First stop band of a dielectric stack of six layers

An infinite stack of period 1 has thicknesses d = 0.1, 0.05, 0.05, 0.3, 0.1 and 0.4 and permittivities ε = 2.25, 2, 12, 2, 9 and 6. Let ν be the period over the vacuum wavelength, and λ = (2πν)². At normal incidence −(p u′)′ = λ w u, with p = 1 and w = ε. Bound the edges ν₁ and ν₂ of the first gap.

Bounds are rounded outwards (lower ones down, upper ones up). Percentages come from the printed numbers, and those after “at least” are rounded down.

The edges are the two lowest antiperiodic eigenvalues λⱼ = 1/xⱼ, and by Hadamard's theorem the period's transfer matrix has (2 + tr T)/4 = Π(1 − λxⱼ). A layer with r = d/p, m = wd and φ² = λrm multiplies (u, pu′) by [[cos φ, r sin φ/φ], [−λm sin φ/φ, cos φ]]. The running product T is a power series with exact rational coefficients, shown here cut short and rounded:

through layer | r | m | T₁₁ | T₁₂ | T₂₁ | T₂₂
1 | 0.1 | 0.225 | 1 − 0.01125λ + 2.1094×10⁻⁵λ² | 0.1 − 0.000375λ | −0.225λ + 0.00084375λ² | 1 − 0.01125λ + 2.1094×10⁻⁵λ²
2 | 0.05 | 0.1 | 1 − 0.025λ + 0.00010182λ² | 0.15 − 0.0012292λ | −0.325λ + 0.0026146λ² | 1 − 0.02375λ + 9.6094×10⁻⁵λ²
3 | 0.05 | 0.6 | 1 − 0.05625λ + 0.00072630λ² | 0.2 − 0.0049167λ | −0.925λ + 0.025490λ² | 1 − 0.12875λ + 0.0016773λ²
4 | 0.3 | 0.6 | 1 − 0.42375λ + 0.023111λ² | 0.5 − 0.070542λ | −1.525λ + 0.16049λ² | 1 − 0.33875λ + 0.021165λ²
5 | 0.1 | 0.9 | 1 − 0.62125λ + 0.060853λ² | 0.6 − 0.12842λ | −2.425λ + 0.62399λ² | 1 − 0.83375λ + 0.10698λ²
6 | 0.4 | 2.4 | 1 − 2.0713λ + 0.80225λ² | 1 − 0.81392λ | −4.825λ + 3.6630λ² | 1 − 2.7538λ + 1.0842λ²

The full, unrounded product has
(2 + tr T)/4 ≈ 1 − 1.20625 λ + 0.4716082 λ² − 0.07252647 λ³ + 0.005880597 λ⁴ − 0.0002935101 λ⁵ + …

The xⱼ are the Green's operator's eigenvalues, all positive, and Newton's identities give its traces sₙ = Σ xⱼⁿ:
s₁ = Σr Σm/4 = 1×4.825/4 = 1.20625
s₂ ≈ 1.20625 s₁ − 0.4716082 × 2 ≈ 0.5118227
s₃ ≈ 1.20625 s₂ − 0.4716082 s₁ + 0.07252647 × 3 ≈ 0.2660882
s₄ ≈ 1.20625 s₃ − 0.4716082 s₂ + 0.07252647 s₁ − 0.005880597 × 4 ≈ 0.1435518
s₅ ≈ 1.20625 s₄ − 0.4716082 s₃ + 0.07252647 s₂ − 0.005880597 s₁ + 0.0002935101 × 5 ≈ 0.07916476

Since x₁ ≤ s₁, ν₁ ≥ 0.144 (Lyapunov, Krein). The ratio sₙ/sₙ₋₁ bounds x₁ from below, being a weighted mean of the xⱼ. Likewise the roots of (s₃ − xs₂)(s₅ − xs₄) = (s₄ − xs₃)² are Ritz values, and bound x₁ and x₂ from below. From these s₂ to s₅, x² − 0.869198x + 0.171410 ≈ 0, so x₁ ≥ 0.56675 and x₂ ≥ 0.302. Each leaves less of s₅ for the other: x₁⁵ + x₂⁵ ≤ s₅, with x₂ ≤ x₁, gives x₁ ≤ 0.59829 and x₂ ≤ 0.461. The exact traces confirm all four. Without rounding, in terms of ν = 1/(2π√x), and ending at other traces, against a true gap of about 0.04259 (uncertified, from the roots of 2 + tr T):

last trace | ν₁ | ν₂ | share of the gap proved
1 | ≥ 0.144 | ≥ 0.204 | none
2 | [0.188, 0.245] | ≥ 0.223 | none
3 | [0.198, 0.221] | ≥ 0.224 | 7.04%
4 | [0.202, 0.216] | [0.227, 0.552] | 25.8%
5 | [0.2057, 0.2115] | [0.234, 0.290] | 52.8%
6 | [0.20768, 0.20864] | [0.245, 0.256] | 85.4%
7 | [0.20803, 0.20815] | [0.2497, 0.2515] | 97.6%
8 | [0.208079, 0.208091] | [0.25052, 0.25079] | 99.6%
9 | [0.2080833, 0.2080846] | [0.250652, 0.250694] | 99.9%

Nine traces take 19 ms and forbid 0.2080846 < ν < 0.250652, a band 19% as wide as its central frequency. By their upper bounds, the two edges supply at least 48% and 33% of s₁, and 75% and 24% of s₃. The travel time is Σ√(rm) ≈ 0.150 + 0.0707 + 0.173 + 0.424 + 0.300 + 0.980, so Bragg's condition gives ν ≈ 0.238, inside the gap.